# Completing a square for each off-diagonal term: 6 electrons in 4 orbitals of thionyl imide with its N–S bond stretched to 1.75 Å

Thionyl imide (HNOS, SMILES N=S=O), with its N–S bond stretched from 1.52 to 1.75 Å. Bond lengths in Å: S–O 1.44. We keep 6 electrons in 4 localized RHF/def2-SVP orbitals, and freeze the other 26. Filled in the mean field: 1 = sp(S), 2 = p(O), 3 = σ(N–S). Empty: 4 = π*(N–S–O). Only the repulsion integrals that round to at least 20 millihartree in size are kept, and the mean field of the others is included in h.

H = Σ h_pq E_pq + ½ Σ (pq|rs) (E_pq E_rs − δ_qr E_ps), where E_pq = a†_p↑ a_q↑ + a†_p↓ a_q↓. It is defined by these rounded integrals, in units of 10 millihartree, with h_pq = h_qp and (pq|rs) = (qp|rs) = (rs|pq). Any others are zero.
h11 = −271, h22 = −234, h33 = −277, h44 = −213, h13 = −21, h24 = 5
(11|11) = 61, (11|22) = 30, (11|33) = 37, (11|44) = 37, (22|22) = 62, (22|33) = 28, (22|44) = 37, (33|33) = 66, (33|44) = 42, (44|44) = 41
(13|13) = 2, (14|14) = 5, (24|24) = 10
(11|24) = −4, (22|24) = 14, (33|13) = 4, (33|24) = −6
(12|14) = −2

Proved bounds are rounded outwards, the gaps between them come from the printed numbers, and a number after “at most” is rounded up. Means, estimates and other approximate numbers below are rounded one at a time, so a list of them can miss its exact total in the last digit, and one that shows as zero may just be small. The bounds and gains that are used to compare choices come from unrounded coefficients, so a proof with rounded ones can differ from them. Choices that are combined are tuned again together, so their gains do not simply add.

The aim is to bound the lowest energy E with three up and three down electrons from below, by using the Cauchy–Schwarz inequality to trade every term that moves electrons for terms that only count them.

## A trial state

H is small enough to diagonalize numerically, so we use the ground state and its energy to choose a short trial state, allowing up to nine configurations and 30 determinants in all. For an upper bound, mix these configurations, where |2↑2↓⟩ means a†_1↑ a†_1↓ a†_2↑ a†_3↑ a†_3↓ a†_4↓ acting on the vacuum, and so on:
φ1 = |2220⟩
φ2 = |2022⟩
φ3 = |2↑2↓⟩ − |2↓2↑⟩
φ4 = |0222⟩
The determinant |2220⟩ has the energy −2·271 − 2·234 − 2·277 + 61 + 62 + 66 + 4·30 + 4·37 + 4·28 − 2·2 = −999. By the Slater–Condon rules, the lower triangle of ⟨φi|H + 999|φj⟩ is
φ1: 0
φ2: 10, 95
φ3: 2, −26, 86
φ4: 5, 0, 4, 128
Take ψ = 50 φ1 − 6 φ2 − 3 φ3 − 2 φ4. Then ⟨ψ|H + 999|ψ⟩ = −3782 and ⟨ψ|ψ⟩ = 2558, so E ≤ −999 − 3782/2558 ≤ −1000.47.

## The terms to pay for

Write a1 = a_1↑ and b1 = a_1↓, x1 = a1†a1 and y1 = b1†b1 for their occupations, x1′ = 1 − x1, and so on. Let D be the part of H that is diagonal in these occupations. The ground state can be taken even or odd under reversing all spins. Then a term and its mirror image have the same mean, so we add their coefficients, and we average over each determinant and its mirror image. Measured from −999, D has the values
|2220⟩ 0, |2↑2↓⟩ 33, |22↑↓⟩ 45, |↑22↓⟩ 50, |2↑↓2⟩ 68, |↑↓22⟩ 80, |↑2↓2⟩ 94, |2022⟩ 95, |2202⟩ 113, |0222⟩ 128

The amplitude of a single hop can depend on the other occupations. Wherever the hop can act, we can rewrite it by using x + x′ = 1 and the fixed numbers of electrons: the x′ add up to 1 and the y′ add up to 1. We choose the form whose pieces will be cheapest, which usually means factors that are rarely 1 in ψ:
a3†a1: −42 + 8 y3 becomes −34 y1′ − 34 y1 − 8 y3′
a4†a2: 10 − 4 x1 − 8 y1 + 28 y2 − 12 x3 − 12 y3 becomes 10 y1′ − 26 y2′ + 14 y3′ + 2 y4′

The rest of H is then Σ t (X + X†), with these terms.

| term | X | t | 2t ⟨X⟩ in ψ |
| --- | --- | --- | --- |
| 1 | a1†b4†b1a2 | −4 | 0.00 |
| 2 | a1†b3†b1a3 | 2 | 0.00 |
| 3 | a1†b4†b1a4 | 5 | 0.00 |
| 4 | a2†b4†b1a1 | −4 | 0.02 |
| 5 | a2†b4†b2a4 | 10 | 0.07 |
| 6 | a3†b3†b1a1 | 2 | 0.00 |
| 7 | a4†b4†b1a1 | 5 | −0.39 |
| 8 | a4†b4†b2a2 | 10 | −2.35 |
| 9 | y1a3†a1 | −34 | 0.00 |
| 10 | y1′a3†a1 | −34 | 0.00 |
| 11 | y3′a3†a1 | −8 | 0.00 |
| 12 | y1′a4†a2 | 10 | 0.00 |
| 13 | y2′a4†a2 | −26 | −0.37 |
| 14 | y3′a4†a2 | 14 | 0.00 |
| 15 | y4′a4†a2 | 2 | −0.23 |

## Choosing how to factor each term

If X = ±A†B, and α and β are positive with αβ ≥ t², then
α A†A + β B†B + t (X + X†) = (αA ± tB)†(αA ± tB)/α + (β − t²/α) B†B ≥ 0.
So the term can be traded for −α A†A − β B†B, which is diagonal. In a state where these two have the means p and q, the best ratio is α/β = q/p, and the trade costs 2|t| √(pq). We want the factoring with the smallest pq, among those with at most two fermion operators in each factor. To estimate p and q, use ψ, adding 0.001 to the probability of every determinant, without normalizing again, so that none is free.

Term 5, a2†b4†b2a4:
(b4a2)†(b2a4): ⟨x2y4⟩ ≈ 0.014 and ⟨x4y2⟩ ≈ 0.014, which costs about 0.28
−(b2†a2)†(b4†a4): ⟨x2y2′⟩ ≈ 0.0065 and ⟨x4y4′⟩ ≈ 0.0065, which costs about 0.13
(a4†a2)†(b4†b2): ⟨x2x4′⟩ ≈ 0.985 and ⟨y2y4′⟩ ≈ 0.985, which costs about 19.70
(b2†b4)†(a2†a4): ⟨y2′y4⟩ ≈ 0.0216 and ⟨x2′x4⟩ ≈ 0.0216, which costs about 0.43
−(a4†b4)†(a2†b2): ⟨x4′y4⟩ ≈ 0.0065 and ⟨x2′y2⟩ ≈ 0.0065, which costs about 0.13
(a4†b2†)†(a2†b4†): ⟨x4′y2′⟩ ≈ 0.0045 and ⟨x2′y4′⟩ ≈ 0.0045, which costs about 0.09
Take (a4†b2†)†(a2†b4†).

Term 8, a4†b4†b2a2:
(b4a4)†(b2a2): ⟨x4y4⟩ ≈ 0.0246 and ⟨x2y2⟩ ≈ 0.9879, which costs about 3.12
−(b2†a4)†(b4†a2): ⟨x4y2′⟩ ≈ 0.0171 and ⟨x2y4′⟩ ≈ 0.9803, which costs about 2.59
(a2†a4)†(b4†b2): ⟨x2′x4⟩ ≈ 0.0216 and ⟨y2y4′⟩ ≈ 0.9848, which costs about 2.92
(b2†b4)†(a4†a2): ⟨y2′y4⟩ ≈ 0.0216 and ⟨x2x4′⟩ ≈ 0.9848, which costs about 2.92
−(a2†b4)†(a4†b2): ⟨x2′y4⟩ ≈ 0.0171 and ⟨x4′y2⟩ ≈ 0.9803, which costs about 2.59
(a2†b2†)†(a4†b4†): ⟨x2′y2′⟩ ≈ 0.0151 and ⟨x4′y4′⟩ ≈ 0.9783, which costs about 2.43
Take (a2†b2†)†(a4†b4†).

Term 13, y2′a4†a2:
(b2†a4)†(b2†a2): ⟨x4y2′⟩ ≈ 0.0171 and ⟨x2y2′⟩ ≈ 0.0065, which costs about 0.55
−(a2†b2†)†(a4†b2†): ⟨x2′y2′⟩ ≈ 0.0151 and ⟨x4′y2′⟩ ≈ 0.0045, which costs about 0.43
(y2′)†(a4†a2): ⟨y2′⟩ ≈ 0.0216 and ⟨x2x4′⟩ ≈ 0.9848, which costs about 7.58
(a2†a4)†(y2′): ⟨x2′x4⟩ ≈ 0.0216 and ⟨y2′⟩ ≈ 0.0216, which costs about 1.12
Take −(a2†b2†)†(a4†b2†).

Term 14, y3′a4†a2:
(b3†a4)†(b3†a2): ⟨x4y3′⟩ ≈ 0.003 and ⟨x2y3′⟩ ≈ 0.003, which costs about 0.08
−(a2†b3†)†(a4†b3†): ⟨x2′y3′⟩ ≈ 0.001 and ⟨x4′y3′⟩ ≈ 0.001, which costs about 0.03
(y3′)†(a4†a2): ⟨y3′⟩ ≈ 0.004 and ⟨x2x4′⟩ ≈ 0.985, which costs about 1.76
(a2†a4)†(y3′): ⟨x2′x4⟩ ≈ 0.022 and ⟨y3′⟩ ≈ 0.004, which costs about 0.26
Take −(a2†b3†)†(a4†b3†).

Term 15, y4′a4†a2:
(b4†a4)†(b4†a2): ⟨x4y4′⟩ ≈ 0.0065 and ⟨x2y4′⟩ ≈ 0.9803, which costs about 0.32
−(a2†b4†)†(a4†b4†): ⟨x2′y4′⟩ ≈ 0.0045 and ⟨x4′y4′⟩ ≈ 0.9783, which costs about 0.27
(y4′)†(a4†a2): ⟨y4′⟩ ≈ 0.985 and ⟨x2x4′⟩ ≈ 0.985, which costs about 3.94
(a2†a4)†(y4′): ⟨x2′x4⟩ ≈ 0.0216 and ⟨y4′⟩ ≈ 0.9848, which costs about 0.58
Take −(a2†b4†)†(a4†b4†).

## Balancing the squares

Factor the other terms by the same rule. The bound will be the lowest value of what is left of D, so no determinant may be lowered too far. Each proof is tuned with a small margin for rounding and a slight preference for small α and β, which can lower its bound a little. With the ratios that suit ψ, |2↑2↓⟩ would be left at about −17.0. Shifting the ratios numerically, to make the lowest value as high as possible, gives these.

| term | t | X | α A†A | β B†B | slack in ψ |
| --- | --- | --- | --- | --- | --- |
| 1 | −4 | (a2†b1†)†(a1†b4†) | 4 x2′y1′ | 4 x1′y4′ | 0.00 |
| 2 | 2 | (a3†b1†)†(a1†b3†) | 2 x3′y1′ | 2 x1′y3′ | 0.00 |
| 3 | 5 | (a4†b1†)†(a1†b4†) | 5 x4′y1′ | 5 x1′y4′ | 0.00 |
| 4 | −4 | (a1†b1†)†(a2†b4†) | 10.1 x1′y1′ | 1.59 x2′y4′ | 0.04 |
| 5 | 10 | (a4†b2†)†(a2†b4†) | 10 x4′y2′ | 10 x2′y4′ | 0.14 |
| 6 | 2 | (a1†b1†)†(a3†b3†) | 0.46 x1′y1′ | 8.8 x3′y3′ | 0.00 |
| 7 | 5 | (a1†b1†)†(a4†b4†) | 110 x1′y1′ | 0.23 x4′y4′ | 0.01 |
| 8 | 10 | (a2†b2†)†(a4†b4†) | 74.3 x2′y2′ | 1.35 x4′y4′ | 0.02 |
| 9 | −34 | −(a1†b1)†(a3†b1) | 33.22 x1′y1 | 34.8 x3′y1 | 0.00 |
| 10 | −34 | −(a1†b1†)†(a3†b1†) | 7.92 x1′y1′ | 146 x3′y1′ | 0.01 |
| 11 | −8 | −(a1†b3†)†(a3†b3†) | 7.81 x1′y3′ | 8.2 x3′y3′ | 0.00 |
| 12 | 10 | −(a2†b1†)†(a4†b1†) | 10 x2′y1′ | 10 x4′y1′ | 0.00 |
| 13 | −26 | −(a2†b2†)†(a4†b2†) | 22.24 x2′y2′ | 30.4 x4′y2′ | 0.05 |
| 14 | 14 | −(a2†b3†)†(a4†b3†) | 14 x2′y3′ | 14 x4′y3′ | 0.00 |
| 15 | 2 | −(a2†b4†)†(a4†b4†) | 17 x2′y4′ | 0.24 x4′y4′ | 0.06 |

What is left of D is
|2220⟩ −1.82, |2↑2↓⟩ −1.495, |22↑↓⟩ 20.6, |↑22↓⟩ 21.39, |2↑↓2⟩ 43.6, |↑↓22⟩ 56.39, |↑2↓2⟩ −1.515, |2022⟩ −1.54, |2202⟩ 61.2, |0222⟩ −0.48
Its lowest value gives E ≥ −999 − 1.82 = −1000.82. That is at most 0.35 below the upper bound. The slacks in the table account for 0.33, and determinants that are left above the lowest for 0.01. Rounding accounts for the remaining 0.01.

## Looking for better squares

No ratios can do much better with these squares, because they can't rule out a mixture of determinants with about these probabilities, each including its mirror image, in which the terms lower the energy by as much as the squares allow:
|2220⟩ 0.956, |2↑2↓⟩ 0.025, |↑2↓2⟩ 0.00015, |2022⟩ 0.017, |2202⟩ 0.000016, |0222⟩ 0.0019
These are rounded, and any under 0.000001 are left out, so they may not add up to exactly 1.

A new square can help only if it rules that mixture out.
- Another factoring can help only if its pq is smaller for the mixture.
- Putting 1 = a†a + aa† between A† and B, for any spin orbital, gives factors with one more fermion operator, which lower fewer determinants.
- A square of two products lets its term lower the energy, whatever its sign in ψ. If the term doesn't really lower the energy, add a third product that cancels the other two on ψ. Its cross terms change other terms' coefficients.

For each term, we scan all the other factorings, and all the ways to insert 1 just once in its present factoring, to find which cost least for the mixture. We also scan the terms' factors for a third product that cancels well. The candidates are the most promising few of each kind, judged by their costs and by the terms' signs in ψ.

With the best unrounded ratios, the squares so far give about −1000.79. Here are the candidates that the scan picks, with costs from the unrounded probabilities, and each with the rise from that when all the ratios are balanced again (computed, not proved).
1. Factor some of term 2 as −(b1†a1)†(b3†a3). Its cost for the mixture goes from 0.00 to 0.00. Rise: 0.00.
2. Square a1†b1† − a2†b4† + 1.7 a4†b2† for term 4. That term's full cost for the mixture is 0.04, and it contributes 0.02 in ψ. Rise: 0.00.
3. Factor some of term 5 as −(b2†a2)†(b4†a4). Its cost for the mixture goes from 0.25 to 0.25. Rise: 0.00.
4. Square a4†b2† + a2†b4† + a2†b2† for term 5. That term's full cost for the mixture is 0.25, and it contributes 0.07 in ψ. Rise: 0.26.
5. Insert y2 + y2′ in term 9, for −(a1†b2b1)†(a3†b2b1) − (a1†b2†b1)†(a3†b2†b1). Its cost for the mixture goes from 0.00 to 0.00. Rise: 0.00.
6. Square a2†b2† + a4†b2† + a2†b4† for term 13. That term's full cost for the mixture is 0.76, and it contributes −0.37 in ψ. Rise: 0.26.
We add them in turn, largest rise first, and keep up to four that each gain more than 0.03 plus 6% of the gap to the upper bound, both alone and on top of those already kept. If together they close less than 15% of that gap, we keep none.
Take candidate 4, for a bound of about −1000.53.

We scan again, and try five candidates, but none raises the bound by as much as 0.01 (computed, not proved).

## The improved proof

With |A|² = A†A, subtract
13|a4†b2† + a2†b4† + a2†b2†|², which takes 13 x4′y2′ + 13 x2′y4′ + 13 x2′y2′ from D
That leaves t = −3 for term 5 and t = 0 for term 13.

| term | t | X | α A†A | β B†B | slack in ψ |
| --- | --- | --- | --- | --- | --- |
| 1 | −4 | (a2†b1†)†(a1†b4†) | 4 x2′y1′ | 4 x1′y4′ | 0.00 |
| 2 | 2 | (a3†b1†)†(a1†b3†) | 2 x3′y1′ | 2 x1′y3′ | 0.00 |
| 3 | 5 | (a4†b1†)†(a1†b4†) | 5 x4′y1′ | 5 x1′y4′ | 0.00 |
| 4 | −4 | (a1†b1†)†(a2†b4†) | 5.43 x1′y1′ | 2.95 x2′y4′ | 0.04 |
| 5 | −3 | (a4†b2†)†(a2†b4†) | 3 x4′y2′ | 3 x2′y4′ | 0.00 |
| 6 | 2 | (a1†b1†)†(a3†b3†) | 0.48 x1′y1′ | 8.5 x3′y3′ | 0.00 |
| 7 | 5 | (a1†b1†)†(a4†b4†) | 115 x1′y1′ | 0.22 x4′y4′ | 0.00 |
| 8 | 10 | (a2†b2†)†(a4†b4†) | 83.2 x2′y2′ | 1.21 x4′y4′ | 0.01 |
| 9 | −34 | −(a1†b1)†(a3†b1) | 33.81 x1′y1 | 34.2 x3′y1 | 0.00 |
| 10 | −34 | −(a1†b1†)†(a3†b1†) | 8.03 x1′y1′ | 144 x3′y1′ | 0.01 |
| 11 | −8 | −(a1†b3†)†(a3†b3†) | 7.96 x1′y3′ | 8.05 x3′y3′ | 0.00 |
| 12 | 10 | −(a2†b1†)†(a4†b1†) | 10 x2′y1′ | 10 x4′y1′ | 0.00 |
| 14 | 14 | −(a2†b3†)†(a4†b3†) | 14 x2′y3′ | 14 x4′y3′ | 0.00 |
| 15 | 2 | −(a2†b4†)†(a4†b4†) | 33 x2′y4′ | 0.13 x4′y4′ | 0.01 |

What is left of D is
|2220⟩ −1.56, |2↑2↓⟩ −0.975, |22↑↓⟩ 20.9, |↑22↓⟩ 21.095, |2↑↓2⟩ 43.9, |↑↓22⟩ 56.095, |↑2↓2⟩ −0.885, |2022⟩ −1.2, |2202⟩ 62.25, |0222⟩ −0.94
Its lowest value gives E ≥ −999 − 1.56 = −1000.56. That is at most 0.09 below the upper bound. The slacks in the table account for 0.07, the squares of three products for 0.00, and determinants that are left above the lowest for 0.01. Rounding accounts for the remaining 0.01.

## Result

So −1000.56 ≤ E ≤ −1000.47 is proved for this Hamiltonian. The window is 0.09 wide (about 0.90 millihartree), against the 1.47 by which the upper bound lies below the lowest determinant. Diagonalizing in floating point gives E ≈ −1000.49, which isn't part of the proof.

# The same method for one S–O π bond and two lone pairs of thionyl imide with its N–S bond stretched to 2.45 Å

Thionyl imide (HNOS, SMILES N=S=O), with its N–S bond stretched from 1.52 to 2.45 Å. It lies in the xy plane. Bond lengths in Å: S–O 1.44. We keep 6 electrons in 4 localized RHF/def2-SVP orbitals, and freeze the other 26. Filled in the mean field: 1 = s(S), 2 = πz(S–O), 3 = p(S). Empty: 4 = πz*(S–O). Only the repulsion integrals that round to at least 20 millihartree in size are kept, and the mean field of the others is included in h.

H = Σ h_pq E_pq + ½ Σ (pq|rs) (E_pq E_rs − δ_qr E_ps), where E_pq = a†_p↑ a_q↑ + a†_p↓ a_q↓. It is defined by these rounded integrals, in units of 10 millihartree, with h_pq = h_qp and (pq|rs) = (qp|rs) = (rs|pq). Any others are zero.
h11 = −290, h22 = −246, h33 = −244, h44 = −226, h24 = −16
(11|11) = 56, (11|22) = 34, (11|33) = 47, (11|44) = 41, (22|22) = 54, (22|33) = 34, (22|44) = 47, (33|33) = 46, (33|44) = 37, (44|44) = 46
(12|12) = 3, (13|13) = 10, (14|14) = 7, (24|24) = 15, (34|34) = 2
(11|24) = 9, (22|24) = −10, (33|24) = 6, (44|24) = −4
(12|14) = 4

The aim is to bound the lowest energy E with three up and three down electrons from below, by using the Cauchy–Schwarz inequality to trade every term that moves electrons for terms that only count them.

## A trial state

H is small enough to diagonalize numerically, so we use the ground state and its energy to choose a short trial state, allowing up to nine configurations and 30 determinants in all. For an upper bound, mix these configurations, where |2↑2↓⟩ means a†_1↑ a†_1↓ a†_2↑ a†_3↑ a†_3↓ a†_4↓ acting on the vacuum, and so on:
φ1 = |2220⟩
φ2 = |2022⟩
φ3 = |0222⟩
φ4 = |2↑2↓⟩ − |2↓2↑⟩
φ5 = |2202⟩
The determinant |2220⟩ has the energy −2·290 − 2·246 − 2·244 + 56 + 54 + 46 + 4·34 + 4·47 + 4·34 − 2·3 − 2·10 = −970. By the Slater–Condon rules, the lower triangle of ⟨φi|H + 970|φj⟩ is
φ1: 0
φ2: 15, 60
φ3: 7, 3, 122
φ4: 0, 12, −8, 84
φ5: 2, 0, 10, 0, 40
Take ψ = 50 φ1 − 12 φ2 − 2 φ3 + φ4 − 2 φ5. Then ⟨ψ|H + 970|ψ⟩ = −10460 and ⟨ψ|ψ⟩ = 2654, so E ≤ −970 − 10460/2654 ≤ −973.94.

## The terms to pay for

The ground state can be taken even or odd under reversing all spins. Then a term and its mirror image have the same mean, so we add their coefficients, and we average over each determinant and its mirror image. Measured from −970, D has the values
|2220⟩ 0, |22↑↓⟩ 11, |2↑2↓⟩ 27, |2↑↓2⟩ 34, |2202⟩ 40, |↑22↓⟩ 51, |2022⟩ 60, |↑↓22⟩ 70, |↑2↓2⟩ 77, |0222⟩ 122

The amplitude of a single hop can depend on the other occupations. Wherever the hop can act, we can rewrite it by using x + x′ = 1 and the fixed numbers of electrons: the x′ add up to 1 and the y′ add up to 1. We choose the form whose pieces will be cheapest, which usually means factors that are rarely 1 in ψ:
a4†a2: −32 + 10 x1 + 18 y1 − 20 y2 + 12 x3 + 12 y3 − 8 y4 becomes −26 y1′ + 12 y2′ − 20 y3′

The rest of H is then Σ t (X + X†), with these terms.

| term | X | t | 2t ⟨X⟩ in ψ |
| --- | --- | --- | --- |
| 1 | a1†b2†b1a2 | 3 | 0.00 |
| 2 | a1†b4†b1a2 | 8 | 0.00 |
| 3 | a1†b3†b1a3 | 10 | 0.00 |
| 4 | a1†b4†b1a4 | 7 | 0.00 |
| 5 | a2†b2†b1a1 | 3 | 0.05 |
| 6 | a2†b4†b1a1 | 8 | 0.01 |
| 7 | a2†b4†b2a4 | 15 | 0.01 |
| 8 | a3†b3†b1a1 | 10 | 0.03 |
| 9 | a3†b4†b3a4 | 2 | 0.00 |
| 10 | a4†b4†b1a1 | 7 | −0.53 |
| 11 | a4†b4†b2a2 | 15 | −6.78 |
| 12 | a4†b4†b3a3 | 2 | −0.15 |
| 13 | y1′a4†a2 | −26 | 0.00 |
| 14 | y2′a4†a2 | 12 | −0.11 |
| 15 | y3′a4†a2 | −20 | 0.00 |

## Choosing how to factor each term

Term 6, a2†b4†b1a1:
(b4a2)†(b1a1): ⟨x2y4⟩ ≈ 0.0124 and ⟨x1y1⟩ ≈ 1.0075, which costs about 1.79
−(b1†a2)†(b4†a1): ⟨x2y1′⟩ ≈ 0.0045 and ⟨x1y4′⟩ ≈ 0.9454, which costs about 1.04
(a1†a2)†(b4†b1): ⟨x1′x2⟩ ≈ 0.00551 and ⟨y1y4′⟩ ≈ 0.94635, which costs about 1.16
(b1†b4)†(a2†a1): ⟨y1′y4⟩ ≈ 0.0055 and ⟨x1x2′⟩ ≈ 0.0586, which costs about 0.29
−(a1†b4)†(a2†b1): ⟨x1′y4⟩ ≈ 0.0045 and ⟨x2′y1⟩ ≈ 0.0576, which costs about 0.26
(a1†b1†)†(a2†b4†): ⟨x1′y1′⟩ ≈ 0.003 and ⟨x2′y4′⟩ ≈ 0.001, which costs about 0.03
Take (a1†b1†)†(a2†b4†).

Term 10, a4†b4†b1a1:
(b4a4)†(b1a1): ⟨x4y4⟩ ≈ 0.0663 and ⟨x1y1⟩ ≈ 1.0075, which costs about 3.62
−(b1†a4)†(b4†a1): ⟨x4y1′⟩ ≈ 0.0045 and ⟨x1y4′⟩ ≈ 0.9454, which costs about 0.91
(a1†a4)†(b4†b1): ⟨x1′x4⟩ ≈ 0.0055 and ⟨y1y4′⟩ ≈ 0.9464, which costs about 1.01
(b1†b4)†(a4†a1): ⟨y1′y4⟩ ≈ 0.0055 and ⟨x1x4′⟩ ≈ 0.9464, which costs about 1.01
−(a1†b4)†(a4†b1): ⟨x1′y4⟩ ≈ 0.0045 and ⟨x4′y1⟩ ≈ 0.9454, which costs about 0.91
(a1†b1†)†(a4†b4†): ⟨x1′y1′⟩ ≈ 0.0025 and ⟨x4′y4′⟩ ≈ 0.9430, which costs about 0.68
Take (a1†b1†)†(a4†b4†).

Term 11, a4†b4†b2a2:
(b4a4)†(b2a2): ⟨x4y4⟩ ≈ 0.0663 and ⟨x2y2⟩ ≈ 0.9540, which costs about 7.54
−(b2†a4)†(b4†a2): ⟨x4y2′⟩ ≈ 0.0573 and ⟨x2y4′⟩ ≈ 0.9450, which costs about 6.98
(a2†a4)†(b4†b2): ⟨x2′x4⟩ ≈ 0.05863 and ⟨y2y4′⟩ ≈ 0.94635, which costs about 7.07
(b2†b4)†(a4†a2): ⟨y2′y4⟩ ≈ 0.05863 and ⟨x2x4′⟩ ≈ 0.94635, which costs about 7.07
−(a2†b4)†(a4†b2): ⟨x2′y4⟩ ≈ 0.0573 and ⟨x4′y2⟩ ≈ 0.9450, which costs about 6.98
(a2†b2†)†(a4†b4†): ⟨x2′y2′⟩ ≈ 0.0553 and ⟨x4′y4′⟩ ≈ 0.9430, which costs about 6.85
Take (a2†b2†)†(a4†b4†).

Term 13, y1′a4†a2:
(b1†a4)†(b1†a2): ⟨x4y1′⟩ ≈ 0.0045 and ⟨x2y1′⟩ ≈ 0.0045, which costs about 0.23
−(a2†b1†)†(a4†b1†): ⟨x2′y1′⟩ ≈ 0.001 and ⟨x4′y1′⟩ ≈ 0.001, which costs about 0.05
(y1′)†(a4†a2): ⟨y1′⟩ ≈ 0.0055 and ⟨x2x4′⟩ ≈ 0.9464, which costs about 3.75
(a2†a4)†(y1′): ⟨x2′x4⟩ ≈ 0.0586 and ⟨y1′⟩ ≈ 0.0055, which costs about 0.93
Take −(a2†b1†)†(a4†b1†).

Term 14, y2′a4†a2:
(b2†a4)†(b2†a2): ⟨x4y2′⟩ ≈ 0.0573 and ⟨x2y2′⟩ ≈ 0.0034, which costs about 0.33
−(a2†b2†)†(a4†b2†): ⟨x2′y2′⟩ ≈ 0.0553 and ⟨x4′y2′⟩ ≈ 0.0014, which costs about 0.21
(y2′)†(a4†a2): ⟨y2′⟩ ≈ 0.0586 and ⟨x2x4′⟩ ≈ 0.9464, which costs about 5.65
(a2†a4)†(y2′): ⟨x2′x4⟩ ≈ 0.0586 and ⟨y2′⟩ ≈ 0.0586, which costs about 1.41
Take −(a2†b2†)†(a4†b2†).

## Balancing the squares

Factor the other terms by the same rule. With the ratios that suit ψ, |0222⟩ would be left at about −43.8. Shifting the ratios numerically, to make the lowest value as high as possible, gives these.

| term | t | X | α A†A | β B†B | slack in ψ |
| --- | --- | --- | --- | --- | --- |
| 1 | 3 | (a2†b1†)†(a1†b2†) | 3 x2′y1′ | 3 x1′y2′ | 0.00 |
| 2 | 8 | (a2†b1†)†(a1†b4†) | 8 x2′y1′ | 8 x1′y4′ | 0.00 |
| 3 | 10 | (a3†b1†)†(a1†b3†) | 10 x3′y1′ | 10 x1′y3′ | 0.00 |
| 4 | 7 | (a4†b1†)†(a1†b4†) | 7 x4′y1′ | 7 x1′y4′ | 0.00 |
| 5 | 3 | (a1†b1†)†(a2†b2†) | 10.4 x1′y1′ | 0.87 x2′y2′ | 0.12 |
| 6 | 8 | (a1†b1†)†(a2†b4†) | 12.1 x1′y1′ | 5.29 x2′y4′ | 0.03 |
| 7 | 15 | (a4†b2†)†(a2†b4†) | 15 x4′y2′ | 15 x2′y4′ | 0.02 |
| 8 | 10 | (a1†b1†)†(a3†b3†) | 8.41 x1′y1′ | 11.9 x3′y3′ | 0.06 |
| 9 | 2 | (a4†b3†)†(a3†b4†) | 2 x4′y3′ | 2 x3′y4′ | 0.00 |
| 10 | 7 | (a1†b1†)†(a4†b4†) | 95 x1′y1′ | 0.52 x4′y4′ | 0.11 |
| 11 | 15 | (a2†b2†)†(a4†b4†) | 58.2 x2′y2′ | 3.87 x4′y4′ | 0.02 |
| 12 | 2 | (a3†b3†)†(a4†b4†) | 32 x3′y3′ | 0.13 x4′y4′ | 0.02 |
| 13 | −26 | −(a2†b1†)†(a4†b1†) | 26 x2′y1′ | 26 x4′y1′ | 0.00 |
| 14 | 12 | −(a2†b2†)†(a4†b2†) | 5.24 x2′y2′ | 27.5 x4′y2′ | 0.19 |
| 15 | −20 | −(a2†b3†)†(a4†b3†) | 20 x2′y3′ | 20 x4′y3′ | 0.00 |

What is left of D is
|2220⟩ −4.52, |22↑↓⟩ −1, |2↑2↓⟩ −4.395, |2↑↓2⟩ 24, |2202⟩ −3.9, |↑22↓⟩ 27, |2022⟩ −4.31, |↑↓22⟩ 50, |↑2↓2⟩ 67, |0222⟩ −3.91
Its lowest value gives E ≥ −970 − 4.52 = −974.52. That is at most 0.58 below the upper bound. The slacks in the table account for 0.57, and determinants that are left above the lowest for 0.01.

## Looking for better squares

No ratios can do much better with these squares, because they can't rule out a mixture of determinants with about these probabilities, each including its mirror image, in which the terms lower the energy by as much as the squares allow:
|2220⟩ 0.909, |2↑2↓⟩ 0.022, |2202⟩ 0.0034, |2022⟩ 0.060, |0222⟩ 0.0049
These are rounded, and any under 0.000001 are left out, so they may not add up to exactly 1.

With the best unrounded ratios, the squares so far give about −974.49. Here are the candidates that the scan picks, with costs from the unrounded probabilities, and each with the rise from that when all the ratios are balanced again (computed, not proved).
1. Factor some of term 1 as −(b1†a1)†(b2†a2). Its cost for the mixture goes from 0.00 to 0.00. Rise: 0.00.
2. Factor some of term 2 as −(b1†a1)†(b4†a2). Its cost for the mixture goes from 0.00 to 0.00. Rise: 0.00.
3. Square a1†b1† + a2†b2† + 0.28 a4†b4† for term 5. That term's full cost for the mixture is 0.10, and it contributes 0.05 in ψ. Rise: 0.19.
4. Square a1†b1† + a2†b4† − 0.25 a2†b2† for term 6. That term's full cost for the mixture is 0.12, and it contributes 0.01 in ψ. Rise: 0.00.
5. Square a4†b2† + a2†b4† − a1†b1† for term 7. That term's full cost for the mixture is 0.34, and it contributes 0.01 in ψ. Rise: 0.00.
Take candidate 3, for a bound of about −974.30.

What can't be ruled out now is a mixture of determinants with about these probabilities, each including its mirror image, in which the terms lower the energy by as much as the squares allow:
|2220⟩ 0.914, |2↑2↓⟩ 0.021, |2202⟩ 0.0032, |2022⟩ 0.058, |0222⟩ 0.0035
These are rounded, and any under 0.000001 are left out, so they may not add up to exactly 1.

With the best unrounded ratios, the squares so far give about −974.30. Here are the candidates that the scan picks, with costs from the unrounded probabilities, and each with the rise from that when all the ratios are balanced again (computed, not proved).
1. Factor some of term 1 as −(b1†a1)†(b2†a2). Its cost for the mixture goes from 0.00 to 0.00. Rise: 0.00.
2. Factor some of term 3 as −(b1†a1)†(b3†a3). Its cost for the mixture goes from 0.00 to 0.00. Rise: 0.00.
3. Square a1†b1† + a2†b4† − 0.25 a2†b2† for term 6. That term's full cost for the mixture is 0.10, and it contributes 0.01 in ψ. Rise: 0.10.
4. Square a4†b2† + a2†b4† − a1†b1† for term 7. That term's full cost for the mixture is 0.32, and it contributes 0.01 in ψ. Rise: 0.00.
5. Square a1†b1† + a3†b3† + 0.08 a4†b4† for term 8. That term's full cost for the mixture is 0.07, and it contributes 0.03 in ψ. Rise: 0.09.
Take candidates 3 and 5, for a bound of about −974.12.

We allow only two rounds, so we stop here.

## The improved proof

With |A|² = A†A, subtract
5|a1†b1† + a2†b2† + 0.28 a4†b4†|², which takes 5 x1′y1′ + 5 x2′y2′ + 0.392 x4′y4′ from D
8|a1†b1† + a2†b4† − 0.25 a2†b2†|², which takes 8 x1′y1′ + 8 x2′y4′ + 0.5 x2′y2′ from D
25|a1†b1† + a3†b3† + 0.08 a4†b4†|², which takes 25 x1′y1′ + 25 x3′y3′ + 0.16 x4′y4′ from D
That leaves t = 0 for term 5, t = 0 for term 6, t = −15 for term 8, t = 3.6 for term 10, t = 13.6 for term 11, t = 0 for term 12 and t = 10 for term 14.

| term | t | X | α A†A | β B†B | slack in ψ |
| --- | --- | --- | --- | --- | --- |
| 1 | 3 | (a2†b1†)†(a1†b2†) | 3 x2′y1′ | 3 x1′y2′ | 0.00 |
| 2 | 8 | (a2†b1†)†(a1†b4†) | 8 x2′y1′ | 8 x1′y4′ | 0.00 |
| 3 | 10 | (a3†b1†)†(a1†b3†) | 10 x3′y1′ | 10 x1′y3′ | 0.00 |
| 4 | 7 | (a4†b1†)†(a1†b4†) | 7 x4′y1′ | 7 x1′y4′ | 0.00 |
| 7 | 15 | (a4†b2†)†(a2†b4†) | 15 x4′y2′ | 15 x2′y4′ | 0.02 |
| 8 | −15 | (a1†b1†)†(a3†b3†) | 11.85 x1′y1′ | 19 x3′y3′ | 0.00 |
| 9 | 2 | (a4†b3†)†(a3†b4†) | 2 x4′y3′ | 2 x3′y4′ | 0.00 |
| 10 | 3.6 | (a1†b1†)†(a4†b4†) | 75 x1′y1′ | 0.18 x4′y4′ | 0.01 |
| 11 | 13.6 | (a2†b2†)†(a4†b4†) | 54.2 x2′y2′ | 3.42 x4′y4′ | 0.01 |
| 13 | −26 | −(a2†b1†)†(a4†b1†) | 26 x2′y1′ | 26 x4′y1′ | 0.00 |
| 14 | 10 | −(a2†b2†)†(a4†b2†) | 4.17 x2′y2′ | 24 x4′y2′ | 0.14 |
| 15 | −20 | −(a2†b3†)†(a4†b3†) | 20 x2′y3′ | 20 x4′y3′ | 0.00 |

What is left of D is
|2220⟩ −4.152, |22↑↓⟩ −1, |2↑2↓⟩ −4, |2↑↓2⟩ 24, |2202⟩ −4, |↑22↓⟩ 27, |2022⟩ −3.87, |↑↓22⟩ 50, |↑2↓2⟩ 67, |0222⟩ −2.85
Its lowest value gives E ≥ −970 − 4.152 = −974.152. That is at most 0.22 below the upper bound. The slacks in the table account for 0.18, the squares of three products for 0.00, and determinants that are left above the lowest for 0.02. Rounding accounts for the remaining 0.02.

## Result

So, rounding outwards, −974.16 ≤ E ≤ −973.94 is proved for this Hamiltonian. The window is 0.22 wide (about 2.2 millihartree), against the 3.94 by which the upper bound lies below the lowest determinant. Diagonalizing in floating point gives E ≈ −973.95, which isn't part of the proof.